Symmetry sectors of spinless fermions on the complete bipartite graph of 2 + 3 sites

The bonds ⟨ij⟩ are 1–3, 1–4, 1–5, 2–3, 2–4, 2–5. N fermions have H = Σ [V nᵢnⱼ − t(cᵢ†cⱼ + cⱼ†cᵢ)]. Enclose the lowest eigenvalue E₀, and find its symmetry, for
  (a) N = 2; t = 3; V = 2
  (b) N = 2; t = 1; V = 4
  (c) N = 2; t = 1; V = 6

The distance from E₀ to the levels of any other sector is rounded down.

(a) Label each site by its occupation, and order the creation operators by site. A symmetry relabels them, and reordering gives a sign. Split the 10 states by their signs under the site swap (1 2)(3 4) and the site swap (1 2). In a sector, the amplitudes of a few configurations fix the rest, and each row below gives Hψ at one of them.

Sector (+ +), on 10100, 10001, 00101: [[2, 0, 3], [0, 2, −6], [6, −6, 0]]. Its characteristic polynomial is x³ − 4x² − 50x + 108 = (x − 2)(x² − 2x − 54). The lowest root is 1 − √55 ≈ −6.4162.

Sector (+ −), on 10100: one level, 2.

Sector (− +), on 10100, 00110, 00101: [[2, 3, 3], [12, 0, 0], [6, 0, 0]]. Its polynomial is x³ − 2x² − 54x = x(x² − 2x − 54). The lowest root is 1 − √55 ≈ −6.4162.

Sector (− −), on 11000, 10100, 10001: [[0, −12, −6], [−3, 2, 0], [−3, 0, 2]]. Its polynomial is that of (+ +).

So E₀ = 1 − √55 ≈ −6.4162, in sectors (+ +), (− +) and (− −). Every level of the other sector is at least 8.41 higher.

(b) Split the 10 states by their signs under the site swap (1 2)(3 4) and the site swap (1 2).

Sector (+ +), on 10100, 10001, 00101: [[4, 0, 1], [0, 4, −2], [2, −2, 0]]. Its polynomial is x³ − 8x² + 10x + 24 = (x − 4)(x² − 4x − 6). The lowest root is 2 − √10 ≈ −1.1623.

Sector (+ −), on 10100: one level, 4.

Sector (− +), on 10100, 00110, 00101: [[4, 1, 1], [4, 0, 0], [2, 0, 0]]. Its polynomial is x³ − 4x² − 6x = x(x² − 4x − 6). The lowest root is 2 − √10 ≈ −1.1623.

Sector (− −), on 11000, 10100, 10001: [[0, −4, −2], [−1, 4, 0], [−1, 0, 4]]. Its polynomial is that of (+ +).

So E₀ = 2 − √10 ≈ −1.1623, in sectors (+ +), (− +) and (− −). Every level of the other sector is at least 5.16 higher.

(c) Split the 10 states by their signs under the site swap (1 2)(3 4) and the site swap (1 2).

Sector (+ +), on 10100, 10001, 00101: [[6, 0, 1], [0, 6, −2], [2, −2, 0]]. Its polynomial is x³ − 12x² + 30x + 36 = (x − 6)(x² − 6x − 6). The lowest root is 3 − √15 ≈ −0.8730.

Sector (+ −), on 10100: one level, 6.

Sector (− +), on 10100, 00110, 00101: [[6, 1, 1], [4, 0, 0], [2, 0, 0]]. Its polynomial is x³ − 6x² − 6x = x(x² − 6x − 6). The lowest root is 3 − √15 ≈ −0.8730.

Sector (− −), on 11000, 10100, 10001: [[0, −4, −2], [−1, 6, 0], [−1, 0, 6]]. Its polynomial is that of (+ +).

So E₀ = 3 − √15 ≈ −0.8730, in sectors (+ +), (− +) and (− −). Every level of the other sector is at least 6.87 higher.